The mixture A₄B in a one-dimensional trap, with contact forces

Four bosons A of mass 1 and one particle B of mass 3 move in ℝ, each with p²/2m + ½mx² (ħ = ω = 1). A pair at distance r has V = −δ(r) for AA and V = 4δ(r) for AB. E is the ground-state energy.

Bounds, including those on the pairs' levels, are rounded outwards (lower ones down, upper ones up). The gap and percentages come from the printed numbers.

The total mass is 4 + 3 = 7. Post's identity makes H − 1/2 a sum of pair terms ½wp² + ½kr² + V, with k = mm′/7 and w = (m + m′)²/(7mm′). For gδ(r) the lowest level is η√(wk), where 2Γ(¾ − η/2)/Γ(¼ − η/2) = −γ and γ = g/(w³k)^¼.
pair | number | k | w | √(wk) | γ | η | level ≥
AA | 6 | 1/7 | 4/7 | 0.2857 | −2.4749 | −3.0233 | −0.8638
AB | 4 | 3/7 | 16/21 | 0.5714 | 6.062 | 1.3282 | 0.7589
So E ≥ 0.5 − 6 × 0.8638 + 4 × 0.7589 = −1.6472.

The internal kinetic energy of A₄ can be reshared, since any normalized mix of pᵢ − P/N, pⱼ − P′/N′ and two species' relative momentum is conjugate to r, with P and P′ their total momenta. A share s from N bosons of total mass M gives like pairs w = 4s/M, and n unlike pairs √w = Σ√(s(N − 1)²/Mn) + √((M + M′)²/7MM′n). A gives 0.9 (was 4/7) to AA and 0.1 (was 3/7) to AB (10 ms to optimize).
pair | w, rounded down | √(wk) | γ | η | level ≥
AA | 0.9 × 1 ≥ 0.90000 | 0.35857 | −1.760324 | −1.47777 | −0.5299
AB | [√(0.1 × 9/16) + √(7/48)]² ≥ 0.38322 | 0.4053 | 10.15 | 1.3935 | 0.5647
Now E ≥ 0.5 − 6 × 0.5299 + 4 × 0.5647 = −0.4206.

From above take exp(−½Σar²), with a = 0.72 for AA and 0.054 for AB. A pair has ⟨r²⟩ = (1/2)R and ⟨δ⟩ = 1/√(πR), where R is its resistance in a network of conductances a. Modes within A have stiffness 4 × 0.72 + 1 × 0.054 = 2.934. Energies are rounded up.
pair | R | (1/4)a(1/m + 1/m′) | (1/4)kR | ⟨V⟩ | all such pairs
AA | 2/2.934 ≈ 0.6817 | 0.3600 | 0.0244 | −0.6833 | −1.7934
AB | (3/4)/2.934 + 1/0.2160 ≈ 4.8853 | 0.0180 | 0.5235 | 1.0211 | 6.2504
With the centre of mass, E ≤ 4.9570.

So −0.4206 ≤ E ≤ 4.9570. The gap 5.3776 is 66% of the trial state's Σ|⟨V⟩| = 8.18, and resharing closed 19% of Post's. Gaussians of the unrounded widths overshoot the reshared levels by totals of 1.2065 for AA and 3.9980 for AB, leaving 0.1731 for the trial state's extra kinetic energy and rounding. Whether E is above the free 2.5 stays open.

Changing only AB gives:
V for AB | A's share to AB | Post | reshared | upper
−4δ(r) | 0.68 | −46.668 | −40.808 | −25.784
2δ(r) | 0.075 | −1.960 | −0.565 | 2.690
8δ(r) | 0.11 | −1.460 | −0.336 | 8.573